He⁺ in a spherical cavity with a harmonic potential: Temple and Lehmann bounds

In atomic units, H = −½∇² − 2/r + 0.0002r² acts in the 3D continuum region r < 10, with ψ = 0 at r = 10. Enclose E, the lowest level with ℓ = 3. Levels are counted within that sector.

Bounds, including intermediate ones, are rounded outwards (lower ones down, upper ones up). Gaps and percentages come from the printed numbers.

If E < ρ ≤ E₂, the second level, then (H − E)(H − ρ) ≥ 0. That gives Temple's E ≥ ⟨H⟩ − variance/(ρ − ⟨H⟩) whenever ⟨H⟩ < ρ. The term 0.0002r² is at least 0. Removing the wall at r = 10 lowers every level, to the Coulomb level n = 3 + 2 = 5, so E₂ ≥ −2²/(2·5²) = −0.08000. A share 0.48 of the kinetic energy holds −2/r above its level n = 4, −0.125/0.48. The other 0.52 sees the empty cavity, whose second level exceeds 0.5425, so E₂ ≥ 0.52·0.5425 − 0.125/0.48 ≥ 0.02168. The tangent 2/r ≤ (33/8)/r² + 8/33 turns the empty cavity's Bessel order 7/2 into 2. That function's second positive zero exceeds 8.417, so E₂ ≥ 8.417²/200 − 8/33 ≥ 0.1118. Rounding down, take ρ = 0.11.

Put r = 10x and write the radial function as r³ f(x). On 0 < x < 1,
  Hf = [−x f″ − 8f′ − (40 − 4x³)f]/(200x).
The measure is x⁸ dx, and f needs f(1) = 0. The first three basis functions are
  f₁ = 1 − x,  Hf₁ = −(4/25)/x + 1/5 + (1/50)x² − (1/50)x³
  f₂ = x − x²,  Hf₂ = −(1/25)/x − 11/100 + (1/5)x + (1/50)x³ − (1/50)x⁴
  f₃ = x² − x³,  Hf₃ = −9/100 − (1/20)x + (1/5)x² + (1/50)x⁴ − (1/50)x⁵
i, j | ⟨fᵢ, fⱼ⟩ | ⟨fᵢ, Hfⱼ⟩ | ⟨Hfᵢ, Hfⱼ⟩
1, 1 | 1/495 | 1/42900 | 839/8043750
1, 2 | 1/660 | 529/9009000 | 14129/120120000
2, 2 | 1/858 | 769/9009000 | 230457/1701700000
1, 3 | 1/858 | 113/1501500 | ≈1.28845207e-4
2, 3 | 1/1092 | 233/2402400 | 131689/875160000
3, 3 | 1/1365 | 10861/102102000 | 189109/1119195000

Alone, f₁ has ⟨H⟩ = 3/260 ≈ 0.0115 and variance 0.05150. Subtracting 0.05150/0.0985 ≈ 0.523 gives E ≥ −0.512.
The 2×2 secular equation 4777500ε² − 1759100ε − 118351 = 0 has roots −0.058108 and 0.42632 (rounded up), so E ≤ −0.058108. Lehmann's vector, which maximizes the Temple bound, is near
  f = 5f₁ − 4f₂ = 5 − 9x + 4x²,
  Hf = −(16/25)/x + 36/25 − (4/5)x + (1/10)x² − (9/50)x³ + (2/25)x⁴,
with ⟨H⟩ = −1803/38500 ≈ −0.0468 and variance 0.005938. Subtracting 0.005938/0.1568 ≈ 0.0379 gives E ≥ −0.0847.
The 3×3 secular equation ε³ − 1.24407ε² + 0.121639ε + 0.0151080 ≈ 0 has roots −0.070495, 0.19069 and 1.1239 (rounded up), so E ≤ −0.070495. Lehmann's vector is near
  f = 14f₁ − 23f₂ + 10f₃ = 14 − 37x + 33x² − 10x³,
  Hf = −(33/25)/x + 443/100 − (51/10)x + (57/25)x² − (37/50)x³ + (33/50)x⁴ − (1/5)x⁵,
with ⟨H⟩ = −3049/46274 ≈ −0.06589 and variance 0.001641. Subtracting 0.001641/0.1759 ≈ 0.00933 gives E ≥ −0.07522.

More polynomials close the gap, which is given relative to Δ = E₂ − E ≈ 0.234:
functions | Ritz upper | Temple with Ritz's vector | Lehmann lower | gap/Δ | seconds
1 | 0.02 | −0.52 | −0.52 | 2.3 | 0.002
2 | −0.058 | −0.142 | −0.082 | 0.10 | 0.003
3 | −0.0704 | −0.0910 | −0.0747 | 0.018 | 0.003
4 | −0.07219 | −0.07488 | −0.07301 | 0.0035 | 0.004
6 | −0.0723225 | −0.0723307 | −0.0723256 | 1.3e-5 | 0.008
8 | −0.0723227283 | −0.0723227342 | −0.0723227305 | 9.4e-9 | 0.01

The lower bound that each floor gives, with three functions (the last is min Hψ/ψ for a polynomial with one node):
floor | ρ | Lehmann
free atom | −0.08 | no bound
shared kinetic energy | 0.02168 | −0.08165
inverse-square tangent | 0.1118 | −0.07457
local energy | 0.161 | −0.07240
At ρ = 0.11, raising the lower bound from −0.0747 to −0.0723227305 closes 55% of the 3-function gap.

Local-energy bounds on the lowest level at four values of ℓ:
ℓ | lower | upper
0 | −1.99986 | −1.99985
1 | −0.49849 | −0.49848
2 | −0.21091 | −0.21090
3 | −0.07233 | −0.07232
So E lies above the lowest levels of ℓ = 0, 1 and 2.